A sum of squares for a cluster–Ising model on the complete bipartite graph of 2 + 3 sites

Each site has a spin ½ with Pauli matrices X, Y, Z, and a string is a product of these. Enclose the lowest eigenvalue E₀ of
  (a) H = −2X₁Z₃Z₄Z₅ − 2X₂Z₃Z₄Z₅ − 2Z₁Z₂X₃ − 2Z₁Z₂X₄ − 2Z₁Z₂X₅ − Z₁Z₃ − Z₁Z₄ − Z₁Z₅ − Z₂Z₃ − Z₂Z₄ − Z₂Z₅
  (b) H = −4X₁Z₃Z₄Z₅ − 4X₂Z₃Z₄Z₅ − 4Z₁Z₂X₃ − 4Z₁Z₂X₄ − 4Z₁Z₂X₅ + 3Z₁Z₃ + 3Z₁Z₄ + 3Z₁Z₅ + 3Z₂Z₃ + 3Z₂Z₄ + 3Z₂Z₅

Bounds are rounded outwards (lower ones down, upper ones up). Unless stated otherwise, percentages come from the rounded numbers as printed.

(a) Giving each term its own lowest eigenvalue, E₀ ≥ −16. The aim is to write the energy as a constant plus squares A†A, whose means cannot be negative. H is unchanged by the site permutations (3 4 5), (1 2) and (3 4). Average the ground state over the group that these generate, and write ≃ between operators that then have equal means. Then H ≃ −4X₁Z₃Z₄Z₅ − 6Z₁Z₂X₃ − 6Z₁Z₃. In A†A, two strings with real coefficients leave a cross term only if they commute, and a relative factor i reverses that. Take
  A₁ = Z₁Z₂X₅ + Z₂Z₄ − Z₂Z₅ − 4X₅ − 4iX₁Z₃Z₄Y₅
    A₁†A₁ = 35 + 2Z₁Z₄X₅ − 8Z₁Z₂ − 2Z₄Z₅ − 8Z₂Z₄X₅ + 8X₁Z₂Z₃Z₄X₅ − 32X₁Z₃Z₄Z₅ ≃ 35 − 6Z₁Z₃X₄ − 8Z₁Z₂ − 2Z₃Z₄ + 8Z₁X₂Z₃Z₄X₅ − 32X₁Z₃Z₄Z₅
  A₂ = 9Z₁Z₂X₃ + Z₂Z₄ − 7X₃X₄ − 4Z₁X₃Z₄ − 3Z₂X₃Z₄
    A₂² = 156 + 18Z₁X₃Z₄ − 126Z₁Z₂X₄ − 72Z₂Z₄ − 54Z₁Z₄ − 8Z₁Z₂X₃ − 6X₃ + 24Z₁Z₂ ≃ 156 + 18Z₁Z₃X₄ − 134Z₁Z₂X₃ − 126Z₁Z₃ − 6X₃ + 24Z₁Z₂
  A₃ = Z₃ + 7Z₅ − 6Z₁ − 6iZ₁Z₂Y₅ − Z₁X₅ + 4iY₁Z₃Z₄Z₅
    A₃†A₃ = 139 + 14Z₃Z₅ − 12Z₁Z₃ − 2Z₁Z₃X₅ − 84Z₁Z₅ − 84Z₁Z₂X₅ + 12X₅ − 48X₁Z₃Z₄Z₅ − 12Z₂Z₅ − 48X₁Z₂Z₃Z₄X₅ ≃ 139 + 14Z₃Z₄ − 108Z₁Z₃ − 2Z₁Z₃X₄ − 84Z₁Z₂X₃ + 12X₃ − 48X₁Z₃Z₄Z₅ − 48Z₁X₂Z₃Z₄X₅
Let W = 6A₁†A₁ + 2A₂² + A₃†A₃, and compare it with the energy term by term:
operator | coefficient in W | in 60H
X₁Z₃Z₄Z₅ | 6·(−32) − 48 = −240 | −240
Z₁Z₂X₃ | 2·(−134) − 84 = −352 | −360
Z₁Z₃ | 2·(−126) − 108 = −360 | −360
Z₁Z₃X₄ | 6·(−6) + 2·18 − 2 = −2 | 0
Z₁Z₂ | 6·(−8) + 2·24 = 0 | 0
Z₃Z₄ | 6·(−2) + 14 = 2 | 0
Z₁X₂Z₃Z₄X₅ | 6·8 − 48 = 0 | 0
X₃ | 2·(−6) + 12 = 0 | 0
1 | 6·35 + 2·156 + 139 = 661 | 0
So 60H ≃ W − 661 − 8Z₁Z₂X₃ − 2Z₃Z₄ + 2Z₁Z₃X₄. As ⟨W⟩ ≥ 0 and no string's mean exceeds 1 in size, E₀ ≥ (−661 − 8 − 2 − 2)/60 = −673/60 ≥ −11.2167.

For an upper bound, start from the state with Z₁Z₂X₃ = Z₁Z₂X₄ = Z₁Z₂X₅ = X₁Z₃Z₄Z₅ = X₂Z₃Z₄Z₅ = 1. With c = cos θ and s = sin θ, U = exp(iθG/2) has U†PU = cP + i·sPG if P anticommutes with G. Apply U in turn for
  G = Z₁Y₅, c₁ = 24/25, s₁ = 7/25
  G = Z₁Y₄, c₂ = 24/25, s₂ = 7/25
  G = Y₁Z₃Z₄, c₃ = 24/25, s₃ = 7/25
  G = Z₁Y₃, c₄ = 24/25, s₄ = 7/25
Only products of the fixed strings have nonzero means in the starting state, so ⟨X₁Z₃Z₄Z₅⟩ = c₃ = 24/25, ⟨X₂Z₃Z₄Z₅⟩ = c₁c₂c₄ = 13824/15625, ⟨Z₁Z₂X₃⟩ = c₄ = 24/25, ⟨Z₁Z₂X₄⟩ = c₂ = 24/25, ⟨Z₁Z₂X₅⟩ = c₁c₃ = 576/625, ⟨Z₁Z₃⟩ = s₁s₃s₄ = 343/15625, ⟨Z₁Z₄⟩ = s₁s₂s₃ = 343/15625, ⟨Z₁Z₅⟩ = s₃ = 7/25, ⟨Z₂Z₃⟩ = s₄ = 7/25, ⟨Z₂Z₄⟩ = s₂ = 7/25, ⟨Z₂Z₅⟩ = s₁ = 7/25. This gives ⟨H⟩ = −2·(24/25) − 2·(13824/15625) − 2·(24/25) − 2·(24/25) − 2·(576/625) − 343/15625 − 343/15625 − 7/25 − 7/25 − 7/25 − 7/25 ≤ −10.5365.

Hence −11.2167 ≤ E₀ ≤ −10.5365, a gap of 6.5% of the trial energy's depth below the spectrum's mean (at 0). Numerically (uncertified) E₀ ≈ −10.8888, so the upper bound has 52% of the slack. Of the unrounded lower bound's slack in the ground state, in shares rounded to add up, the squares in turn hold 37%, 35%, 3%, and the leftover terms 25%.

(b) Term by term, E₀ ≥ −38. Average as before. Then H ≃ −8X₁Z₃Z₄Z₅ − 12Z₁Z₂X₃ + 18Z₁Z₃. Take
  A₁ = 11 − 8X₂Z₃Z₄Z₅ + 6Z₂Z₄ − 4X₄ + 2iZ₁Y₅ + X₃X₄ + 2iX₁Y₃Z₄Z₅ − 2iX₁Z₃Y₄Z₅
    A₁†A₁ = 250 − 176X₂Z₃Z₄Z₅ + 132Z₂Z₄ − 88X₄ + 14X₃X₄ − 32Z₁X₂Z₃Z₄X₅ + 16X₂Y₃Y₄Z₅ − 32X₁X₂X₃ + 32X₁X₂X₄ − 24X₁Z₂Z₃X₄Z₅ − 8X₃ − 16X₁Y₃Y₄Z₅ − 16X₁Z₃Z₄Z₅ − 8Y₁Y₃Z₄X₅ + 8Y₁Z₃Y₄X₅ ≃ 250 − 192X₁Z₃Z₄Z₅ + 132Z₁Z₃ − 96X₃ + 14X₃X₄ − 56Z₁X₂Z₃Z₄X₅
  A₂ = 6Z₅ + 4Z₁ − 5iZ₁Z₂Y₅ + 2Z₁X₅ − iY₁Z₃Z₄Z₅
    A₂†A₂ = 82 + 48Z₁Z₅ − 60Z₁Z₂X₅ + 16X₅ − 8X₁Z₃Z₄Z₅ + 20Z₂Z₅ + 10X₁Z₂Z₃Z₄X₅ ≃ 82 + 68Z₁Z₃ − 60Z₁Z₂X₃ + 16X₃ − 8X₁Z₃Z₄Z₅ + 10Z₁X₂Z₃Z₄X₅
Let W = A₁†A₁ + 6A₂†A₂:
operator | in W | in 30H
X₁Z₃Z₄Z₅ | −192 + 6·(−8) = −240 | −240
Z₁Z₂X₃ | 6·(−60) = −360 | −360
Z₁Z₃ | 132 + 6·68 = 540 | 540
X₃ | −96 + 6·16 = 0 | 0
X₃X₄ | 14 | 0
Z₁X₂Z₃Z₄X₅ | −56 + 6·10 = 4 | 0
1 | 250 + 6·82 = 742 | 0
So 30H ≃ W − 742 − 14X₃X₄ − 4Z₁X₂Z₃Z₄X₅. Thus E₀ ≥ (−742 − 14 − 4)/30 = −76/3 ≥ −25.3334.

For an upper bound, start from the state with Z₁Z₂X₃ = Z₁Z₂X₄ = Z₁Z₂X₅ = X₁Z₃Z₄Z₅ = X₂Z₃Z₄Z₅ = 1. Apply U in turn for
  G = Z₁Y₅, c₁ = 12/13, s₁ = −5/13
  G = Z₁Y₄, c₂ = 12/13, s₂ = −5/13
  G = Y₁Z₃Z₄, c₃ = 12/13, s₃ = −5/13
  G = Z₁Y₃, c₄ = 12/13, s₄ = −5/13
Then ⟨X₁Z₃Z₄Z₅⟩ = c₃ = 12/13, ⟨X₂Z₃Z₄Z₅⟩ = c₁c₂c₄ = 1728/2197, ⟨Z₁Z₂X₃⟩ = c₄ = 12/13, ⟨Z₁Z₂X₄⟩ = c₂ = 12/13, ⟨Z₁Z₂X₅⟩ = c₁c₃ = 144/169, ⟨Z₁Z₃⟩ = s₁s₃s₄ = −125/2197, ⟨Z₁Z₄⟩ = s₁s₂s₃ = −125/2197, ⟨Z₁Z₅⟩ = s₃ = −5/13, ⟨Z₂Z₃⟩ = s₄ = −5/13, ⟨Z₂Z₄⟩ = s₂ = −5/13, ⟨Z₂Z₅⟩ = s₁ = −5/13. This gives ⟨H⟩ = −4·(12/13) − 4·(1728/2197) − 4·(12/13) − 4·(12/13) − 4·(144/169) + 3·(−125/2197) + 3·(−125/2197) + 3·(−5/13) + 3·(−5/13) + 3·(−5/13) + 3·(−5/13) ≤ −22.5880.

Hence −25.3334 ≤ E₀ ≤ −22.5880, a gap of 12% of the trial energy's depth below the spectrum's mean (at 0). Numerically E₀ ≈ −24.5778, so the upper bound has 72% of the slack. The squares hold 47%, 13%, and the leftover terms 40%.